A massless particle in a sum of two powers: local-energy bounds for a nonlocal operator

In the continuum in three dimensions (ħ = c = 1), H = |p| + V(r), where |p| = √(−∇²) and V = r^(5/2) + 4r. Bound the lowest level E for ℓ = 0, ℓ = 1 and ℓ = 3. Gaps are relative to the kinetic energy.

Bounds are rounded outwards (lower ones down, upper ones up). Gaps come from the printed numbers.

Dividing out r^ℓ turns each sector into the radial problem in D = 3 + 2ℓ dimensions. The kernel of |p| is negative off the diagonal, so Barta's inequality survives: E ≥ inf L, with L = V + (|p|ψ)/ψ, for any positive ψ. Take ψ = z^h Q(z), with z = a²/(a² + r²), h = (D + 1)/2 and a polynomial Q. Since z^h is the Poisson kernel, |p| acts on it by a derivative in a, and further derivatives give |p|z^(h+j) = z^h Tⱼ(z)/a, with T₀ = 2hz − 1 and Tⱼ₊₁ = Tⱼ + [Tⱼ/2 − (1 − z)(hTⱼ + zTⱼ′)]/(h + j). For each number of terms, a is chosen anew and linear programs choose Q, which is rounded to integers, and interval arithmetic proves each infimum. The tables show L at a few radii, the Ritz upper bound from the same functions, and the gap between the two bounds.

For ℓ = 0, D = 3, and the recursion starts with T₀ = −1 + 4z, T₁ = −1/4 − 2z + 6z², T₂ = −1/8 − z/2 − 3z² + 8z³ and T₃ = −5/64 − z/4 − 3z²/4 − 4z³ + 10z⁴.
- a = 0.6 and Q = 1 give L = V + (−5 + 20z)/3 ≥ 4.33, tightest at r ≈ 0.63. This ψ has ⟨|p|⟩ = 5/2 and ⟨V⟩ ≈ 2.3822.
- a = 0.8 and Q = 1 + 4z give L = V + (−5 − 10z + 60z²)/(2Q) ≥ 4.5, tightest at r ≈ 0 and 0.66.
- a = 0.5 and Q = 16 − 19z + 8z² give L = V + (−49 + 392z − 552z² + 256z³)/(2Q) ≥ 4.58, tightest at r ≈ 0.55.
- a = 0.6 and Q = 5 + 27z − 45z² + 21z³ give L = V + (−2485 − 5360z + 90000z² − 142080z³ + 67200z⁴)/(192Q) ≥ 4.651, tightest at r ≈ 0.69.
- a = 0.5 and Q = 1 + 28950z − 96917z² + 142633z³ − 101990z⁴ + 28896z⁵ give L ≥ 4.707, tightest at r ≈ 0.18, 0.40 and 0.79.
terms | L(0.1) | L(0.25) | L(0.5) | L(1.2) | L(2.5) | lower | upper | gap | lower bound's time
1 | 5.22 | 5.05 | 4.44 | 6.04 | 18.58 | 4.33 | 4.883 | 22% | 10 ms
2 | 4.79 | 4.87 | 4.61 | 5.84 | 17.91 | 4.5 | 4.769 | 11% | 0.2 s
3 | 4.81 | 4.61 | 4.59 | 6.29 | 18.75 | 4.58 | 4.819 | 9.3% | 0.2 s
4 | 4.860 | 4.671 | 4.703 | 5.792 | 17.80 | 4.651 | 4.7514 | 3.9% | 0.3 s
6 | 4.832 | 4.734 | 4.733 | 5.289 | 14.550 | 4.707 | 4.7506 | 1.7% | 0.4 s
With up to eight terms Ritz reaches 4.7498, which leaves a gap of 1.7% of the kinetic energy, itself about 2.56.

For ℓ = 1, D = 5, and the recursion starts with T₀ = −1 + 6z, T₁ = −1/6 − 2z + 8z², T₂ = −1/16 − 3z/8 − 3z² + 10z³ and T₃ = −1/32 − 3z/20 − 3z²/5 − 4z³ + 12z⁴.
- a = 0.8 and Q = 1 give L = V + (−5 + 30z)/4 ≥ 6.2, tightest at r ≈ 0.68. This ψ has ⟨|p|⟩ = 25/8 and ⟨V⟩ ≈ 3.5466.
- a = 0.6 and Q = 10 − 15z + 7z² give L = V + (−635 + 6990z − 11280z² + 5600z³)/(48Q) ≥ 6.29, tightest at r ≈ 0.37 and 0.67.
- a = 0.8 and Q = 1 + 10617z − 14492z² + 6300z³ give L = V + (−42465 − 669540z + 4985280z² − 6804800z³ + 3024000z⁴)/(32Q) ≥ 6.34, tightest at r ≈ 0 and 0.62.
- a = 1 and Q = 2 − 26z + 112z² + 12z³ − 182z⁴ + 111z⁵ give L ≥ 6.434, tightest at r ≈ 0.53 and 0.99.
- With two terms the search removed under 15% of the error, so no bound is listed.
terms | L(0.12) | L(0.4) | L(0.8) | L(1.5) | L(4) | lower | upper | gap | lower bound's time
1 | 6.57 | 6.45 | 6.27 | 9.17 | 47.04 | 6.2 | 6.672 | 13% | 10 ms
3 | 6.95 | 6.30 | 6.35 | 9.09 | 46.95 | 6.29 | 6.524 | 6.6% | 0.3 s
4 | 6.59 | 6.39 | 6.39 | 8.52 | 43.07 | 6.34 | 6.466 | 3.6% | 0.3 s
6 | 6.699 | 6.474 | 6.445 | 6.605 | 44.67 | 6.434 | 6.4611 | 0.77% | 0.4 s
With up to eight terms Ritz reaches 6.4611, which leaves a gap of 0.77% of the kinetic energy, itself about 3.53.

For ℓ = 3, D = 9, and the recursion starts with T₀ = −1 + 10z, T₁ = −1/10 − 2z + 12z², T₂ = −1/40 − z/4 − 3z² + 14z³ and T₃ = −1/112 − z/14 − 3z²/7 − 4z³ + 16z⁴.
- a = 1 and Q = 1 give L = V + (−1 + 10z) ≥ 8.86, tightest at r ≈ 0.82. This ψ has ⟨|p|⟩ = 9/2 and ⟨V⟩ ≈ 4.8564.
- a = 1.2 and Q = 1 − 52z + 2181z² give L = V + (−671 − 5750z − 95560z² + 407120z³)/(16Q) ≥ 8.95, tightest at r ≈ 0 and 0.94.
- a = 0.8 and Q = 1 + 20136z − 43287z² + 25581z³ give L = V + (−650063 − 17509780z + 201896640z² − 396671520z³ + 229205760z⁴)/(448Q) ≥ 9, tightest at r ≈ 0.54 and 0.99.
- a = 1.2 and Q = 36 − 200z − 228z² + 3175z³ − 4523z⁴ + 1953z⁵ give L ≥ 9.1136, tightest at r ≈ 0.68.
- With two terms the search removed under 15% of the error, so no bound is listed.
terms | L(0.15) | L(0.5) | L(1) | L(2) | L(5) | lower | upper | gap | lower bound's time
1 | 9.39 | 9.18 | 9.00 | 14.66 | 75.29 | 8.86 | 9.357 | 9.8% | 10 ms
3 | 9.38 | 9.36 | 8.97 | 13.06 | 59.70 | 8.95 | 9.133 | 3.6% | 0.2 s
4 | 14.15 | 9.04 | 9.01 | 13.46 | 71.38 | 9 | 9.128 | 2.5% | 0.3 s
6 | 9.430 | 9.1517 | 9.1151 | 9.997 | 76.02 | 9.1136 | 9.12298 | 0.18% | 0.4 s
With up to eight terms Ritz reaches 9.12296, which leaves a gap of 0.18% of the kinetic energy, itself about 5.09.

The step from ℓ = 0 to ℓ = 1 is between 1.684 and 1.755.